Making a bootstrap see the offset charge of a loop of three Josephson junctions

Superconducting islands 1 and 2 and the ground, 0, are joined by the junctions 1–0, 1–2 (flux phase π) and 2–0. A junction of the default area, 1, has capacitance C and Josephson energy 0.5, in units of e²/2C. A further capacitance C joins each of 1–0 and 2–0. H = 4(n − g)ᵀc⁻¹(n − g) + V, where c is the capacitance matrix in units of C, nⱼ = −i ∂/∂φⱼ counts Cooper pairs, with no cut-off, the offset charges are g = (0.2, 0.75), and
  V = −0.5 cos φ₁ − 0.5 cos φ₂ + 0.5 cos(φ₁ − φ₂).
Bound the ground energy E₀.

Bounds, including those on the charging energy, ε and the shift, are rounded outwards (lower ones down, upper ones up). Gaps and percentages come from the printed numbers.

Here c = [3, −1; −1, 3], so the charging energy at g = 0 is 1.5n₁² + n₁n₂ + 1.5n₂². With the offsets it is 1.5n₁² + n₁n₂ + 1.5n₂² − 1.35n₁ − 2.45n₂ + 1.05375. With uⱼ = exp(iφⱼ), n − g has the same commutators as n, so squares alone can't prove more than the ground energy at g = 0. But charges are integers, which makes each of these products P nonnegative:
  n₁(n₁ − 1), n₂(n₂ − 1), (n₁ + n₂)(n₁ + n₂ − 1), (n₁ − n₂)(n₁ − n₂ + 1)

Subtracting
  0.2n₁(n₁ − 1) + 0.4n₂(n₂ − 1)
leaves the charging energy 1.3n₁² + n₁n₂ + 1.1n₂² − 1.15n₁ − 2.05n₂ + 1.05375, which is at least 0.0875 for all real n. Its offset can only raise the energy, so E₀ ≥ 0.0875 + min ε, where ε is the local energy of any exp F under 1.3n₁² + n₁n₂ + 1.1n₂² + V. Take
  F = 0.26 cos φ₁ + 0.29 cos φ₂ − 0.25 cos(φ₁ − φ₂)
  ∂₁F = −0.26 sin φ₁ + 0.25 sin(φ₁ − φ₂)
  ∂₂F = −0.29 sin φ₂ − 0.25 sin(φ₁ − φ₂)
  ε = −0.133945 − 0.1185 cos φ₁ − 0.129 cos φ₂ + 0.04394 cos 2φ₁ + 0.0377 cos(φ₁ + φ₂) + 0.1123 cos(φ₁ − φ₂) + 0.046255 cos 2φ₂ − 0.052 cos(2φ₁ − φ₂) − 0.0435 cos(φ₁ − 2φ₂) + 0.04375 cos(2φ₁ − 2φ₂)
A sum of squares proves ε ≥ −0.26, so E₀ ≥ −0.1725. On the charge states (−1, 1), (0, 0), (0, 1), (1, 0), (1, 1),
  H = [1.95375, 0.25, −0.25, 0, 0; 0.25, 1.05375, −0.25, −0.25, 0; −0.25, −0.25, 0.10375, 0.25, −0.25; 0, −0.25, 0.25, 1.20375, −0.25; 0, 0, −0.25, −0.25, 1.25375],
and the vector (0.1, 0.17, 1, −0.13, 0.17) gives E₀ ≤ −0.040.

Level L imposes ⟨O†O⟩ ≥ 0 on products of up to L of V's exponentials, or up to L − 1 and one charge, and ⟨O†PO⟩ ≥ 0 on products of up to L − 1. The duals are checked exactly. The gap is the distance to the best upper bound, relative to the shift E₀(g) − E₀(0) ≈ 0.0904.

L | free moments | lower bound without P | with P | gap | seconds
1 | 20 | −0.253 | −0.201 | 1.4 | 0.03
2 | 98 | −0.16848 | −0.07909 | 0.027 | 0.3
3 | 248 | −0.167099 | −0.076667 | 5.5×10⁻⁴ | 9

A trial state with all |nⱼ| ≤ 15 gives E₀ ≤ −0.076617. At g = 0, the last bound without P and a similar trial state put E₀(0) in [−0.167099, −0.167055], so the shift lies in [0.090388, 0.090482]. At level 2 the heaviest term with P is about 0.50 O†PO, with P = n₂(n₂ − 1) and O ≈ 1 − 0.1u₂ + 0.1u₁⁻¹ + 0.1u₁u₂⁻¹ + 0.1u₁⁻¹u₂, rounded to tenths and without any smaller terms.

kept at level 2 (selected cases) | lower bound | part of the full gain
no P | −0.16848 | 0%
only ⟨P⟩ ≥ 0 | −0.11174 | 63.5%
only single islands' P | −0.07909 | 100%
only P = n₁(n₁ − 1) | −0.12284 | 51.1%
only P = n₂(n₂ − 1) | −0.09744 | 79.5%
only P = (n₁ + n₂)(n₁ + n₂ − 1) | −0.16658 | 2.1%
everything | −0.07909 | 100%

The last optimum without P has ⟨n⟩ = g, and its least ⟨P⟩ is ⟨n₂(n₂ − 1)⟩ = −0.14, which no integer charge allows.

As the first offset varies, with the products P shifted to follow it:

g₁ | E₀, from level 2 and a trial state
0 | [−0.0895, −0.0869]
0.4 | [0.0277, 0.0308]
0.6 | [0.1405, 0.1440]
0.8 | [0.0004, 0.0039]